Two qubits with XX coupling, and one mode with transverse coupling

With Pauli matrices X, Y, Z and an untruncated oscillator a, in units of a's quantum,
H = 1.5(Z₁ + Z₂) + X₁X₂ + a†a + 0.6(X₁ + X₂)(a + a†).
Bound the ground energy E from below, by sums of squares and by constraints on the ground state's moments.

Bounds are rounded outwards (lower ones down, upper ones up). Gaps and percentages come from the printed numbers, unless stated otherwise.

H is real and commutes with Z₁Z₂(−1)^(a†a) and the relabelling (2 → 1, 1 → 2). A Ritz state with up to 8 quanta gives E ≤ −3.27667015, which is S ≈ 0.114 below the uncoupled level at −3.1623. Dropping the square A†A with A = 0.6(X₁ + X₂) + a leaves −0.72 + 1.5(Z₁ + Z₂) + 0.28X₁X₂, so E ≥ −3.7331, a gap of 4.0 S.

Any other squares A†A may be dropped too, if what remains acts on the qubits alone. Letting A combine a, a† and qubit operators of the same symmetry gives −3.27696, closing 99.9% of that gap. No single further pair of terms, a symmetrized Pauli operator times a lowering and a raising operator, gains much.

Pruned and rounded, such a certificate is H = R + Σ Qᵢⱼvᵢ†vⱼ, with Q positive semidefinite and given by its lower triangle:
v = (X₁ + X₂, i(Y₁ + Y₂), a, a†),
Q = [0.698; −0.487, 0.35; 0.368, −0.176, 0.901; 0.232, −0.176, 0, 0.099].
Expanding reproduces H's terms with oscillators, here up to adjoints and relabelling:
X₁a: 0.368 + 0.232 = 0.6
a†a: 0.901 + 0.099 = 1
iY₁a: 0.176 − 0.176 = 0
What remains is R = −2.195 + 0.526(Z₁ + Z₂) − 0.396X₁X₂ − 0.7Y₁Y₂, whose lowest eigenvalue gives E ≥ −3.291. This short version closes 97% of the first gap.

Allowing every A that is linear in the oscillator is the same as minimizing ⟨H⟩ over moments of degree 2 with all ⟨A†A⟩ ≥ 0, and gives −3.276697. An eigenstate also has ⟨[H, O]⟩ = 0, which that optimum violates. For example, with shares from unrounded bounds:
[H, X₁X₂a²] = −1.2(X₁a + X₂a) − 2X₁X₂a² + 3i(X₁Y₂a² + Y₁X₂a²) has the mean −0.0016. Imposed alone, it closes under 1% of what is left.
A ground state has ⟨O†[H, O]⟩ ≥ 0 as well, since O cannot lower its energy. One case limits the fourth moment:
O = a²: ⟨1.2(X₁a†²a + X₂a†²a) + 2a†²a²⟩ ≤ 0.

In the table O runs over the products whose commutator fits the degree, and ⟨Oᵢ†[H, Oⱼ]⟩ is a positive matrix.
constraints | moments | lower bound | gap/S | time
degree 2: squares | 19 | −3.276697 | 2.4e-4 | 10 ms
and [H, O] | 19 | −3.276681 | 9.5e-5 | 10 ms
and O†[H, O] | 19 | −3.276681 | 9.5e-5 | 30 ms
degree 4: squares alone | 44 | −3.276697 | 2.4e-4 | 20 ms
and O†[H, O] for O = a² | 44 | −3.2766767 | 5.7e-5 | 30 ms
and [H, O] | 44 | −3.2766729 | 2.4e-5 | 30 ms
and O†[H, O] | 44 | −3.27667019* | 3.5e-7 | 80 ms
*Proved, but the solver was too inaccurate to tell whether these constraints give more.
Squares of degree 4 alone gain nothing, as their quartic terms cannot cancel. The solver's residuals are bounded with the ground state's ‖aᵏψ‖ ≤ 1.2ᵏ, which follows from taking those powers for O. Maximizing ⟨H⟩ under the last row's constraints gives E ≤ −3.2766701 with no trial state.

With ⟨H⟩ held below the Ritz bound, the sixth row encloses these moments of the equal mixture of ground states:
moment | first row's optimum (uncertified) | proved
⟨Z₁⟩ | −0.938 | [−0.9376, −0.9375]
⟨X₁X₂⟩ | −0.230 | [−0.2302, −0.2301]
⟨X₁a⟩ | −0.117 | [−0.1168, −0.1167]
⟨a²⟩ | 0.140 | [0.1400, 0.1401]
⟨a†a⟩ | 0.046 | [0.0462, 0.0463]